A moment hierarchy for spins 1 on a sawtooth ring of 11 triangles

All 22 sites have spin s = 1. H = Σ J Sᵢ·Sⱼ over 33 bonds:
J = 1 on the path 1–2–…–22, 1–3, 1–21, 1–22, 3–5, 5–7, 7–9, 9–11, 11–13, 13–15, 15–17, 17–19, 19–21
It has 3.1×10¹⁰ states and 22 site symmetries. Enclose its ground-state energy E₀.

Bounds are rounded outwards (lower ones down, upper ones up). Gaps and percentages come from the printed bounds.

Luttinger–Tisza. As a matrix, J + diag(μ) ⪰ 0 for μ = 2 on {1,3,5,7,9,11,13,15,17,19,21} and 1 on {2,4,6,8,10,12,14,16,18,20,22}. Then H + ½Σ μSᵢ² is a sum of squares, and E₀ ≥ −½Σ μ s(s+1) = −½(11×2×2 + 11×1×2) ≥ −33.000. With s² instead, unentangled states have ⟨H⟩ ≥ −16.500.

Or split H into solvable pieces and their symmetry images, and add up the minima. S(A) sums the spins on the sites A:
  0.5 S(1,2,3)² ≥ 0 [11 images]
Subtract the squares' s(s+1) terms, 16.5×2 = 33. So E₀ ≥ −33.

Singlets on 1–2, 3–4, 5–6, 7–8, 9–10, 11–12, 13–14, 15–16, 17–18, 19–20, 21–22 give E₀ ≤ −11×2 = −22.

Matrix-product states of spin 0 keeping 10, 30, 100 and 300 multiplets (13 s) certify E₀ ≤ −25.664, −25.733, −25.736 and −25.736. From below, minimize ⟨H⟩ over moments that obey ⟨O†O⟩ ≥ 0 for O in a growing span of operators, and two commutator conditions that any ground state meets. Quadratics are Sᵢ·Sⱼ, Sᵢ×Sⱼ and the symmetric traceless tensors SᵢᵃSⱼᵇ (also with i = j). Gaps are relative to the best trial energy, −25.736:
  the identity and the 22 spins, which is Luttinger–Tisza with the best μ (16 moments, <0.1 s): E₀ ≥ −33.000, gap 28%
  + quadratics on the 33 bonds (147 moments, 0.1 s): E₀ ≥ −27.466, gap 6.7%
  + quadratics on 77 pairs within distance 2 (460 moments, 0.7 s): E₀ ≥ −27.306, gap 6.1%
  + quadratics on all 231 pairs (1322 moments, 9 s): E₀ ≥ −27.141, gap 5.5%
  + ⟨[H, Sᵢ·Sⱼ×Sₖ]⟩ = 0 (1322 moments, 9 s): E₀ ≥ −27.066, gap 5.2%
  + ⟨[O†, [H, O]]⟩ ≥ 0 (1322 moments, 20 s): E₀ ≥ −26.699, gap 3.7%
  + Sᵢ(Sⱼ·Sₖ) and Sᵢ·Sⱼ×Sₖ on connected sites (2679 moments, 35 s): E₀ ≥ −26.022, gap 1.1%
So −1.1829 ≤ E₀/22 ≤ −1.1698. Entanglement gains at least −16.5 + 25.736 = 9.236, and the enclosure's width, 0.286, is 3.1% of that.

The quadratics gain 5.859 in reaching −27.141. That bound falls to −27.426 (5% of the gain lost) without Sᵢ·Sⱼ, falls to −30.975 (65% of the gain lost) without Sᵢ×Sⱼ and falls to −27.264 (2% of the gain lost) without the tensors.

Uncertified mean ⟨Sᵢ·Sⱼ⟩ in the last relaxation (trial state in brackets), for 165 of the 231 pairs:
  distance 1: −1.072 (−1.086) on 22 pairs like 1–2, −0.222 (−0.167) on 11 pairs like 1–3
  distance 2: 0.303 (0.318) on 22 pairs like 1–4, −0.113 (−0.142) on 11 pairs like 1–5, 0.174 (0.106) on 11 pairs like 2–4
  distance 3: 0.082 (0.087) on 22 pairs like 1–6, 0.024 (0.029) on 11 pairs like 1–7
  distance 4: −0.009 (−0.052) on 22 pairs like 1–8
  distance 5: 0.020 (−0.006) on 22 pairs like 1–10
  distance 6: 0.020 (0.019) on 11 pairs like 1–12
The pieces' gap of 28% arises as the trial state's unrounded correlations give 0.5 S(1,2,3)² ≈ 0.66 against 0.

With ⟨H⟩ at most the trial energy, quadratics and commutators certify that in any ground state ⟨Sᵢ·Sⱼ⟩, averaged over the 11 pairs like 1–3, is in [−0.807, 0.212], which leaves its sign open. Likewise S(S+1) ≤ 33.9, so the total spin is at most 5.